Ground state of a quantum graph with one independent loop and nine Dirichlet ends

The wires are AB, BC, BD, CE, DF, DG, EH, FI, GK, HJ, IK, CO, EO, FO, GO, HO, IO, JO, JO, KO of length 1. On each, the Hamiltonian is −d²/dx². At an end marked O, ψ = 0. At the vertices A to K, ψ is continuous and its outgoing slopes add up to zero. Bound the lowest level λ₁.

Bounds are rounded outwards (lower ones down, upper ones up), and the tabulated energies are rounded up. Gaps come from the printed bounds.

The total length is 20, and cutting AB would isolate a part from O, so rearrangement onto an interval with one free end gives λ₁ ≥ π²/1600 ≥ 0.00616.

The torsion function w solves −w″ = 1. Its vertex values, named after the vertices, obey Σ(own − neighbour's)/ℓ = Σℓ/2, summed over a vertex's wires, of lengths ℓ:

2A − 2B = 1
−2A + 6B − 2C − 2D = 3
−2B + 6C − 2E = 3
−2B + 6D − 2F − 2G = 3
−2C + 6E − 2H = 3
−2D + 6F − 2I = 3
−2D + 6G − 2K = 3
−2E + 6H − 2J = 3
−2F + 6I − 2K = 3
−2H + 6J = 3
−2G − 2I + 6K = 3

So (A, B, C, D, E, F, G, H, I, J, K) = (137, 121, 75, 103, 56, 70, 70, 45, 59, 31, 59)/32.

wire | ℓ | w, with x from the first end | maximum | ∫w | ∫w²
AB | 1 | 137/32 − x²/2 | 137/32 at A | 4.1146 | 16.9520
BC | 1 | 121/32 − 15x/16 − x²/2 | 121/32 at B | 151/48 | 10.0699
BD | 1 | 121/32 − x/16 − x²/2 | 121/32 at B | 43/12 | 12.8680
CE | 1 | 75/32 − 3x/32 − x²/2 | 75/32 at C | 2.1302 | 4.5686
DF | 1 | 103/32 − 17x/32 − x²/2 | 103/32 at D | 2.7865 | 7.8544
DG | 1 | 103/32 − 17x/32 − x²/2 | 103/32 at D | 2.7865 | 7.8544
EH | 1 | 7/4 + 5x/32 − x²/2 | 1.762 at x = 5/32 | 1.6615 | 2.7717
FI | 1 | 35/16 + 5x/32 − x²/2 | 2.200 at x = 5/32 | 2.0990 | 4.4169
GK | 1 | 35/16 + 5x/32 − x²/2 | 2.200 at x = 5/32 | 2.0990 | 4.4169
HJ | 1 | 45/32 + x/16 − x²/2 | 1.408 at x = 1/16 | 61/48 | 1.6324
IK | 1 | 59/32 + x/2 − x²/2 | 63/32 at x = 1/2 | 1.9271 | 3.7150
CO | 1 | 75/32 − 59x/32 − x²/2 | 75/32 at C | 1.2552 | 2.0347
EO | 1 | 7/4 − 5x/4 − x²/2 | 7/4 at E | 23/24 | 1.1750
FO | 1 | 35/16 − 27x/16 − x²/2 | 35/16 at F | 1.1771 | 1.7857
GO | 1 | 35/16 − 27x/16 − x²/2 | 35/16 at G | 1.1771 | 1.7857
HO | 1 | 45/32 − 29x/32 − x²/2 | 45/32 at H | 0.7865 | 0.7847
IO | 1 | 59/32 − 43x/32 − x²/2 | 59/32 at I | 1.0052 | 1.2951
JO | 1 | 31/32 − 15x/32 − x²/2 | 31/32 at J | 0.5677 | 0.4019
JO | 1 | 31/32 − 15x/32 − x²/2 | 31/32 at J | 0.5677 | 0.4019
KO | 1 | 59/32 − 43x/32 − x²/2 | 59/32 at K | 1.0052 | 1.2951

For a positive function, the least value of −w″/w is a lower bound (Barta), so λ₁ ≥ 1/max w ≥ 0.2335. As a trial state, w gives λ₁ ≤ ∫w/∫w² ≈ 36.104/88.080, at most 0.4100.

Grounding one more vertex (ψ = 0 there) gives a lowest level of at most λ₂. The new torsion function peaks at 2.319 for A, 13/8 for B, 47/17 for C, 2.292 for D, 19/5 for E, 3.574 for F, 3.574 for G, 4.131 for H, 3.969 for I, 4.242 for J and 3.969 for K. With B grounded it has A = 1/2, C = 9/10, D = 3/2, E = 6/5, F = 3/2, G = 3/2, H = 6/5, I = 3/2, J = 9/10, K = 3/2 and peaks on DF, on DG, on FI, on GK and on IK, so Barta gives λ₂ ≥ 0.615.

With more digits, the energy of w is 36.1042/88.0798 ≈ 0.409903, and its variance is 20/88.0798 − 0.409903² ≈ 0.059046. Temple's bound is 0.409903 − 0.059046/(0.615 − 0.409903), so λ₁ ≥ 0.1220, no better than Barta's 0.2335. Each further step solves −v″ = w and replaces w by v. The table gives its energy and variance, and Temple's bound both with λ₂ ≥ 0.615 and with λ₂ ≥ 0.823, which an exact count of levels proves.

step | upper | variance | lower, with 0.615 | with 0.823 | smaller gap/upper | time so far
1 | 0.40991 | 0.059046 | 0.1220 | 0.2669 | 35% | <1 ms
2 | 0.37122 | 0.00358 | 0.3565 | 0.3632 | 2.2% | 3 ms
3 | 0.366733 | 0.000424 | 0.36502 | 0.36580 | 0.25% | 6 ms
4 | 0.36619 | 5.23×10⁻⁵ | 0.36597 | 0.36607 | 0.033% | 8 ms